Frustrating spins 1/2 on an 8-site fragment of the triangular lattice

All 8 sites have spin s = 1/2. H = Σ J Sᵢ·Sⱼ over 11 bonds:
J = 1 on 1–4, 2–6, 3–4, 3–6, 3–7, 5–6, 5–8
J = x on 2–3, 2–5, 4–7, 6–7
As x rises from 0, bound the first point x* at which the ground state's total spin changes.

Bounds are rounded outwards (lower ones down, upper ones up), and the intercepts and slopes of the states' lines are rounded up.

Write H = A + xB. For x ≤ 0, Lieb–Mattis applies to the sublattices {1,2,3,5} and {4,6,7,8}, of spins 4×1/2 = 2 and 4×1/2 = 2, so S = 0. Let E be the lowest energy with S = 0, and F that of the other 4 sectors. Certified diagonalization (<0.1 s) gives, at x = 0:
S | multiplets | energy ≥ | slope ⟨B⟩ ≤
0 | 14 | −3.335 | 0.684
1 | 28 | −2.811 | 0.624
2 | 20 | −2.036 | 0.538
3 | 7 | −0.593 | 0.781
The one sector left out has energy ≥ 1.749.

Split B into solvable pieces, with S(…) summing spins:
  S₂·S(3,5) ≥ −(1/2)×(1 + 1) = −1; likewise S₇·S(4,6)
So B ≥ −2×1 = −2. By Weyl, F ≥ −2.811 − 2x while E's state at x = 0 gives E ≤ −3.334 + 0.684x, so x* ≥ 0.523/2.684 ≥ 0.194.

E and F are concave, so they lie above their chords and below their states' lines ⟨A⟩ + x⟨B⟩. The spin holds while one of E's lines is under F's chords, and has changed once one of F's lines is under E's chords.
x = 2: E ≥ −5.31 with line −1.462 − 1.923x, and F ≥ −4.909 (S = 1) with line −1.045 − 1.931x.
  −3.334 + 0.684x minus F's chord is −0.523 at 0 and 2.943 at 2, so x* ≥ 2×0.523/3.466 ≥ 0.30.
x = 1: E ≥ −3.476 with line −1.874 − 1.6x, and F ≥ −3.087 (S = 1) with line −1.567 − 1.519x.
  −3.334 + 0.684x minus F's chord is −0.523 at 0 and 0.437 at 1, so x* ≥ 1×0.523/0.96 ≥ 0.54.
x = 0.5: E ≥ −3.078 with line −3.175 + 0.197x, and F ≥ −2.651 (S = 1) with line −2.582 − 0.135x.
  [0.5, 1] is safe: at worst, where two of E's lines meet at 1.301/1.797, −3.032 < −2.847.
  [1, 2] is safe: at worst, where two of E's lines meet at 0.412/0.323, −3.914 < −3.590.

So S = 0 for every x up to 2, and x* is larger, if it exists. Classical spins start to cant near 0.276. Further diagonalization finds a ground state with S = 0 at x = 3, 5 and 10.